The monomer–dimer gas on a three-dimensional net with coordination 5 and 6

The infinite net has sites A, B, C and D in each cell (r₁,r₂,r₃). The bonds are A–A(0,1,0), A–A(0,0,1), A–C, A–D(1,−1,0), B–B(0,0,1), B–C, B–C(0,−1,0), B–D, C–C(0,1,0), D–D(0,1,0), D–D(0,0,1) and their translates, where a bare letter means cell 0. Dimers cover bonds, no two sharing a site, with activity z = 1/4. Bound the pressure p = lim (ln Z)/N per site.

Bounds are rounded outwards (lower ones down, upper ones up). Gaps and percentages come from the printed numbers.

By Heilmann–Lieb the matching polynomial's roots are real, with squares x ≤ 4(6 − 1) = 20. So p is the mean of g(x) = ½ ln(1 + (1/4)x), whose derivatives alternate in sign. By Godsil, ⟨xᵏ⟩ counts closed walks of length 2k on the tree of self-avoiding paths.

From A, the paths of 1, 2, … steps number 6, 29, 136, 604, 2678, and the closed walks of 2, 4, … steps 6, 6² + 5×5 + 4 = 65, 6³ + 2×6×29 + 5×5² + 4² + 136 = 841, then 11858 and 175887.
From B, the paths of 1, 2, … steps number 5, 21, 91, 404, 1816, and the closed walks of 2, 4, … steps 5, 5² + 4×4 + 5 = 46, 5³ + 2×5×21 + 4×4² + 5² + 91 = 515, then 6407 and 85392.
From C, the paths of 1, 2, … steps number 5, 21, 89, 400, 1802, and the closed walks of 2, 4, … steps 5, 5² + 5 + 4×4 = 46, 5³ + 2×5×21 + 5² + 4×4² + 89 = 513, then 6353 and 84336.
From D, the paths of 1, 2, … steps number 6, 29, 136, 606, 2688, and the closed walks of 2, 4, … steps 6, 6² + 5×5 + 4 = 65, 6³ + 2×6×29 + 5×5² + 4² + 136 = 841, then 11860 and 175967.
With one ring of 3 bonds per cell, the mean first departs from that on the tree of all non-reversing paths at k = 3: 679 − 6×1/4 = 1355/2.

For k = 0, 1, …, the moments mₖ = ⟨xᵏ⟩ begin 1, 11/2, 111/2, 1355/2, 18239/2, 260791/2, 3885531/2, 59638457/2. The means of (20 − x)xᵏ begin 29/2, 109/2, 865/2, 8861/2, 103989/2, 1330289/2.

A Gauss, Radau or Lobatto rule replaces the spectrum by a few weighted nodes with the same moments up to order K, fixing none, one or both ends of x's range as nodes. The others are the roots of a polynomial that is orthogonal under the weight which vanishes at those ends. The rule integrates a Hermite interpolant of g, whose remainder has one sign, so rules with a node at 0 give lower bounds and the others upper bounds.
K = 1: Lobatto gives (29/40) g(0) + (11/40) g(20), so p ≥ 0.246.
   Gauss gives g(11/2), so p ≤ 0.433.
K = 2: Radau gives (101/222) g(0) + (121/222) g(111/11), so p ≥ 0.343.
   Radau gives (841/942) g(109/29) + (101/942) g(20) ≈ 0.296 + 0.096, so p ≤ 0.392.
K = 3: Lobatto gives 0.3816 g(0) + 0.5693 g(865/109) + (323/6575) g(20) ≈ 0 + 0.311 + 0.044, so p ≥ 0.355.
   Gauss, from the roots of 101x² − 1489x + 2584, gives 0.67449 g(2.0092) + 0.3255 g(12.73) ≈ 0.1373 + 0.2329, so p ≤ 0.371.
K = 4: Radau, from the roots of 323x² − 6278x + 23563, gives 0.2953996 g(0) + 0.4976238 g(5.08208) + 0.2069766 g(14.3545) ≈ 0 + 0.2040 + 0.1577, so p ≥ 0.3617.
   Radau, from the roots of 3301x² − 40671x + 54406, gives 0.5959 g(1.527) + 0.37930 g(10.794) + 0.02480 g(20) ≈ 0.09634 + 0.24805 + 0.02222, so p ≤ 0.3667.
K = 5: Lobatto, from the roots of 54406x² − 917509x + 2858291, gives 0.2619 g(0) + 0.46418 g(4.1235) + 0.2607 g(12.74) + 0.01323 g(20) ≈ 0 + 0.16443 + 0.18660 + 0.01185, so p ≥ 0.3628.
   Gauss, from the roots of 27842x³ − 670835x² + 3942949x − 3317832, gives 0.48773 g(1.0067) + 0.37337 g(7.6860) + 0.13890 g(15.402) ≈ 0.05474 + 0.20014 + 0.10967, so p ≤ 0.3646.
K = 6: Radau, from the roots of 92162x³ − 2641454x² + 21232123x − 41685291, gives 0.2176 g(0) + 0.3988853 g(2.909614) + 0.2849457 g(9.661406) + 0.09859697 g(16.08997) ≈ 0 + 0.1090192 + 0.1749966 + 0.0795641, so p ≥ 0.36357.
   Radau, from the roots of 7485787x³ − 161009734x² + 821652668x − 573044121, gives 0.4438 g(0.8260) + 0.36551 g(6.5643) + 0.18346 g(14.118) + 0.007197 g(20) ≈ 0.04166 + 0.17749 + 0.13857 + 0.00645, so p ≤ 0.36417.

Gaps are relative to the last row's midpoint, p ≈ 0.364, and K = 9 is skipped.
K | p ≥ | p ≤ | gap/p
6 | 0.36357 | 0.36417 | 0.16%
7 | 0.36371 | 0.36393 | 0.060%
8 | 0.363799 | 0.363875 | 0.021%
10 | 0.3638271 | 0.3638372 | 0.0028%
11 | 0.3638293 | 0.3638331 | 0.0010%
These rules and 11 exact moments took 2 s. The Mayer series begins 11/16 − 111/128 + 1355/768 − 18239/4096 ≈ −2.868, with growing terms. Over a range of z, K = 8 gives:
z | p ≥ | p ≤
1/16 | 0.134937 | 0.134938
1/8 | 0.229061 | 0.229066
1/4 | 0.363799 | 0.363875
1/2 | 0.54017 | 0.54097
1 | 0.7537 | 0.7582
5/2 | 1.078 | 1.101

The covered share of the sites is ρ = ⟨zx/(1 + zx)⟩. Its derivatives in x alternate too, and the rules without the top node are Padé approximants. These are the first few.
ρ ≤ 11z/(2 + 11z) ≤ 0.5790
ρ ≥ 121z/(22 + 222z) ≥ 0.3903
ρ ≤ (1111z + 5168z²)/(202 + 2978z + 5168z²) ≤ 0.4733
ρ ≥ (3553z + 33205z²)/(646 + 12556z + 47126z²) ≥ 0.4403
ρ ≤ (306262z + 4288723z² + 6635664z³)/(55684 + 1341670z + 7885898z² + 6635664z³) ≤ 0.4539
K = 11 gives 0.449999 ≤ ρ ≤ 0.450038. The Bethe approximation, which ignores rings, gives p ≈ 0.36397, and that lies 0.038% of p above the upper bound.